Cluster expansion of a lattice gas on the triangular lattice: how to share the energy among clusters

The infinite triangular lattice consists of the integer points (x, y), with metric R² = x² + xy + y². Each site has an occupation n = 0 or 1, and H = Σ V nᵢnⱼ + Σ W nᵢnⱼnₖ − Σ μ nᵢ, counting each pair once, with couplings labelled by symmetry class. W acts on every image of the equilateral triangle (0,0), (1,0), (0,1) (2 per site).

class | R² | example | pairs per site
1 | 1 | (0,0) to (1,0) | 3
2 | 3 | (0,0) to (1,1) | 3

Bound the ground-state energy per site, E₀, for (V₁, V₂, W, μ) = (8, 1, 4, 12), (5, 1, 1, 20) and (3, 2, −1, 9).

Lower bounds given as decimals are rounded down. Gaps come from the printed bounds.

With spatial averages θ = ⟨n⟩, P = ⟨nᵢnⱼ⟩ and T = ⟨nᵢnⱼnₖ⟩, the energy per site is E = 3V₁P₁ + 3V₂P₂ + 2WT − μθ. If a cluster's energy ε averages to E over its symmetry images, then E₀ ≥ min ε. Equal shares divide each coefficient by the number of such terms in the cluster. Optimized shares, from a linear program, move weight between terms that are congruent under the lattice's symmetries. Consistent marginals also allow differences of congruent products that are not in H, which average to zero too. Every bound is checked exactly on all states. The clusters need not be nested, and a site's letter also stands for its value.

sites | cluster | terms in θ, P₁, P₂, T | states up to symmetry
7 | a (1,0), b (2,0), c (0,1), d (1,1), e (2,1), f (0,2), g (1,2) | 7, 12, 6, 6 | 26
8 | a (1,−1), b (0,0), c (1,0), d (2,0), e (−1,1), f (0,1), g (1,1), k (0,2) | 8, 13, 7, 6 | 84
10 | a (1,−1), b (2,−1), c (0,0), d (1,0), e (2,0), f (0,1), g (1,1), k (2,1), l (0,2), m (1,2) | 10, 19, 11, 10 | 312
13 | a (2,−1), b (0,0), c (1,0), d (2,0), e (3,0), f (0,1), g (1,1), k (2,1), l (−1,2), m (0,2), o (1,2), p (2,2), r (0,3) | 13, 24, 18, 12 | 828

The 7-site cluster can be checked by hand. The table below lists its states up to symmetry, with their sums of the terms in θ, P₁, P₂, T, and their energies.
For (8, 1, 4, 12), equal shares for (θ, P₁, P₂, T) are (−12/7, 2, 1/2, 4/3), which gives ε₁ ≥ −51/14. Adding (3/14)(a + b + c + e + f + g) − (9/7)d, which averages to 0, gives ε₁′ ≥ −3.
For (5, 1, 1, 20), equal shares are (−20/7, 5/4, 1/2, 1/3), which gives ε₂ ≥ −111/14. Adding (4/21)(a + b + c + e + f + g) − (8/7)d + (1/12)(ab + ac + be + cf + eg + fg) − (1/12)(ad + bd + cd + de + df + dg), which averages to 0, gives ε₂′ ≥ −7.
For (3, 2, −1, 9), equal shares are (−9/7, 3/4, 1, −1/3), which gives ε₃ ≥ −18/7. Adding (9/56)(a + b + c + e + f + g) − (27/28)d − (3/8)(ab + ac + be + cf + eg + fg) + (3/8)(ad + bd + cd + de + df + dg), which averages to 0, gives ε₃′ ≥ −9/4.

abcdefg | sums of its terms | 42ε₁ | 6ε₁′ | 84ε₂ | 6ε₂′ | 84ε₃ | 24ε₃′
0000000 | 0, 0, 0, 0 | 0 | 0 | 0 | 0 | 0 | 0
0000001 | 1, 0, 0, 0 | −72 | −9 | −240 | −16 | −108 | −27
0000011 | 2, 1, 0, 0 | −60 | −6 | −375 | −24 | −153 | −45
0000110 | 2, 0, 1, 0 | −123 | −15 | −438 | −29 | −132 | −30
0000111 | 3, 2, 1, 0 | −27 | 0 | −468 | −29 | −114 | −39
0001000 | 1, 0, 0, 0 | −72 | −18 | −240 | −24 | −108 | −54
0001001 | 2, 1, 0, 0 | −60 | −15 | −375 | −33 | −153 | −54
0001011 | 3, 3, 0, 1 | 92 | 8 | −377 | −32 | −163 | −53
0001110 | 3, 2, 1, 0 | −27 | −9 | −468 | −39 | −114 | −30
0001111 | 4, 5, 1, 2 | 265 | 34 | −337 | −28 | −89 | −28
0010100 | 2, 0, 0, 0 | −144 | −18 | −480 | −32 | −216 | −54
0010101 | 3, 1, 1, 0 | −111 | −12 | −573 | −37 | −177 | −48
0010111 | 4, 3, 2, 0 | 6 | 6 | −561 | −34 | −75 | −33
0011100 | 3, 2, 0, 0 | −48 | −12 | −510 | −42 | −198 | −54
0011101 | 4, 4, 1, 1 | 125 | 14 | −470 | −38 | −124 | −29
0011111 | 5, 7, 2, 3 | 438 | 60 | −297 | −24 | −15 | −3
0110001 | 3, 0, 3, 0 | −153 | −18 | −594 | −39 | −72 | −9
0110011 | 4, 2, 3, 0 | −57 | −3 | −624 | −39 | −54 | −18
0110110 | 4, 2, 2, 0 | −78 | −6 | −666 | −42 | −138 | −42
0110111 | 5, 4, 4, 0 | 60 | 15 | −612 | −36 | 48 | −3
0111001 | 4, 3, 3, 0 | 27 | 0 | −519 | −42 | 9 | 18
0111011 | 5, 6, 3, 2 | 319 | 43 | −388 | −31 | 34 | 20
0111110 | 5, 6, 2, 2 | 298 | 40 | −430 | −34 | −50 | −4
0111111 | 6, 9, 4, 4 | 632 | 89 | −215 | −17 | 143 | 46
1110111 | 6, 6, 6, 0 | 198 | 36 | −558 | −30 | 234 | 36
1111111 | 7, 12, 6, 6 | 966 | 138 | 0 | 0 | 336 | 96

For (8, 1, 4, 12), take particles only where x − y ≡ 0 mod 3 (3-site √3×√3 cell). Its moments (θ, P₁, P₂, T) are (1/3, 0, 1/3, 0), so E₀ ≤ −3. The table gives a lowest state of each cluster under equal shares, and its lower bounds. Gaps, in brackets, are relative to the ordering energy (a uniformly random configuration’s energy minus this one’s), 7/4 + 3 = 19/4. Consistent marginals gain nothing over optimized shares on these clusters.

sites | lowest state | equal | optimized
7 | 0110001 | −51/14 (14%) | −3
8 | 10011001 | −36/7 (45%) | −3
10 | 0110000110 | −234/55 (26%) | −3
13 | 1100100010011 | −59/13 (32%) | −3

So E₀ = −3. On 7 sites equal shares pick 0110001, which, averaged over the cluster's symmetries, gives ⟨d⟩ = 0 but ⟨a⟩ = 1/2, although these are congruent.

For (5, 1, 1, 20), take particles only where y ≡ 0 mod 2 (2-site cell). Its moments are (1/2, 1/6, 1/6, 0), so E₀ ≤ −7. Gaps, in brackets, are relative to the ordering energy, −21/4 + 7 = 7/4. Consistent marginals gain nothing over optimized shares on these clusters.

sites | lowest state | equal | optimized
7 | 0110110 | −111/14 (53%) | −7
8 | 10011011 | −1699/182 (133%) | −7
10 | 1110000111 | −8.297 (74%) | −7
13 | 1100110110011 | −229/26 (103%) | −7

So E₀ = −7.

For (3, 2, −1, 9), take particles only at (0,0), with periods (2,0), (0,2) (4-site 2×2 cell). Its moments are (1/4, 0, 0, 0), so E₀ ≤ −9/4. Gaps, in brackets, are relative to the ordering energy, −1 + 9/4 = 5/4. Consistent marginals gain nothing over optimized shares on these clusters.

sites | lowest state | equal | optimized
7 | 0010100 | −18/7 (26%) | −9/4
8 | 01010001 | −27/8 (90%) | −9/4
10 | 0010100010 | −27/10 (36%) | −9/4
13 | 0010100010100 | −36/13 (42%) | −9/4

So E₀ = −9/4.

The linear programs for the two largest clusters took 0.2 s on 10 sites and 0.4 s on 13 sites.